18 strictly correlated electrons in a three-dimensional harmonic dot

In continuous three-dimensional space, 18 electrons have the angle-averaged density ρ of oscillator orbitals of unit length, with four internal states. By radial nodes and angular momentum, the occupations are 4 in (0, 0), 12 in (0, 1) and 2 in (0, 2). Pairs at distance d repel with w = 1/d. V is the least mean repulsion of any plan, a joint distribution of the 18 positions with density ρ.

Bounds on V are rounded outwards (lower ones down, upper ones up), and percentages come from the printed numbers unless stated otherwise.

A first bound uses only ∫r²ρ = 4·1.5 + 12·2.5 + 2·3.5 = 43. As Σ_{i<j} d² = 18Σ|r_i|² − |Σr_i|², the mean d² of the 153 pairs is at most (2/17)·43 ≈ 5.06, and since w is falling and convex in d², V is at least 153 times w at that d²: V ≥ 68.0.

Upper bounds. The mean number N(r) within r is 1, 2, … at r = 0.658, 0.822, 0.940, 1.04, 1.12, 1.20, 1.28, 1.36, 1.43, 1.50, 1.58, 1.66, 1.75, 1.85, 1.96, 2.11, 2.33. Cut ρ into 1800 thin shells of equal weight, deal them into 100 equally likely configurations, optimize each one's angles and rotate it at random. Placing electrons at N(r) = t, 1 + t, 2 + t, … for 0 < t < 1 gives V ≤ 81.191, the zigzag t, 2 − t, 2 + t, 4 − t, 4 + t, … gives 81.136, and annealing the deal gives 81.111 (11 s).

Lower bounds. Suppose w ≥ g = u(r) + u(r′) + Σ_{l≤L} K_l(r, r′) P_l(cos θ) at all radii and mutual angles θ, where each kernel K_l is positive semidefinite. Summed over all pairs and self-pairs, its term is a sum of squared multipole moments, which average at least those of ρ (zero for l > 0). So V ≥ 17∫ρu + ½∬ρρK₀ − ½Σ∫ρK_l(r, r). A semidefinite program finds g in 20 radial splines, and interval arithmetic checks it everywhere, lowering it slightly where needed. Gaps to the best plan are relative to its repulsion:
L | unknowns | V ≥ | gap | time | g at r = r′ = 1.4
0 | 210 | 56.264 | 31% | 5 s | 0.357
1 | 420 | 74.574 | 8.1% | 10 s | 0.504 + 0.221 cos θ
2 | 630 | 78.659 | 3.0% | 11 s | 0.551 + 0.296 cos θ + 0.102 P₂
3 | 840 | 80.531 | 0.72% | 10 s | 0.584 + 0.362 cos θ + 0.180 P₂ + 0.069 P₃
4 | 1050 | 80.955 | 0.19% | 13 s | 0.600 + 0.392 cos θ + 0.221 P₂ + 0.102 P₃ + 0.031 P₄
6 | 1470 | 81.028 | 0.10% | 19 s | 0.608 + 0.409 cos θ + 0.244 P₂ + 0.124 P₃ + 0.049 P₄ + 0.012 P₅
8 | 1890 | 81.029 | 0.10% | 27 s | 0.608 + 0.408 cos θ + 0.244 P₂ + 0.124 P₃ + 0.048 P₄ + 0.012 P₅
Terms of g under 0.0005 in size are left out.

So 81.029 ≤ V ≤ 81.111. What follows is uncertified. In the best plan, multipole fluctuations account for 9% of the unrounded gap (l = 2), 4% (l = 3), 6% (l = 4) and 5% (l = 5). The rest is any other l, w − g on the plan's pairs, and discretization.

The bound's derivative approximates the Kantorovich potential v = δV/δρ; a trap −v would balance the repulsion. The last three columns are averages over the best plan, for an electron at r and for the count within r:
r | N(r) | ρ | v − v(2.7) | r² × outward force | distance to nearest neighbour | count's variance
0.39 | 0.19 | 0.81 | 6.54 | 0.22 | 1.1 | 0.2
0.56 | 0.60 | 0.86 | 6.25 | 0.64 | 1.1 | 0.2
0.88 | 2.47 | 0.87 | 5.46 | 2.29 | 1.1 | 0.6
1.1 | 4.71 | 0.77 | 4.75 | 4.10 | 1.2 | 0.8
1.2 | 5.94 | 0.71 | 4.41 | 5.07 | 1.1 | 0.7
1.4 | 8.61 | 0.55 | 3.70 | 7.03 | 1.2 | 0.6
1.5 | 9.95 | 0.47 | 3.34 | 7.96 | 1.2 | 0.9
1.6 | 11.24 | 0.39 | 2.99 | 8.86 | 1.2 | 2.6
1.8 | 13.52 | 0.25 | 2.32 | 10.44 | 1.3 | 1.1
2 | 15.28 | 0.15 | 1.71 | 11.71 | 1.4 | 1.1
2.5 | 17.46 | 0.026 | 0.422 | 13.94 | 1.7 | 0.2
2.7 | 17.76 | 0.011 | 0 | 14.47 | 1.8 | 0.2

How closely the rounded series for g follow w at r = r′ = 1.4 (rounded and not yet lowered, they can slightly exceed it):
θ | w | L = 1 | L = 2 | L = 4 | L = 8
15° | 2.736 | 0.717 | 0.929 | 1.281 | 1.361
30° | 1.380 | 0.695 | 0.871 | 1.111 | 1.153
45° | 0.933 | 0.660 | 0.786 | 0.902 | 0.912
60° | 0.714 | 0.615 | 0.686 | 0.715 | 0.714
75° | 0.587 | 0.561 | 0.587 | 0.582 | 0.584
90° | 0.505 | 0.504 | 0.500 | 0.501 | 0.504
105° | 0.450 | 0.447 | 0.434 | 0.450 | 0.450
120° | 0.412 | 0.394 | 0.390 | 0.412 | 0.413
150° | 0.370 | 0.313 | 0.358 | 0.366 | 0.371
180° | 0.357 | 0.283 | 0.357 | 0.358 | 0.356

Each program's dual is a relaxed pair distribution. In any plan 18 + 2⟨Σ_{i<j} P_l(cos θ)⟩ is a mean square, but these distributions need to keep it nonnegative only for l ≤ L:
l | L = 1 | L = 2 | L = 4 | L = 8 | plan
1 | 0.2 | 0.02 | 0.1 | 0.1 | 0.1
2 | −131 | 1.4 | 0.1 | 0.2 | 0.2
3 | 44 | −128 | 4 | 4 | 4
4 | 124 | 126 | 2.2 | 4 | 2.8
5 | −12 | 10 | −36 | 1.0 | 1.3
6 | −63 | 95 | 104 | 42 | 43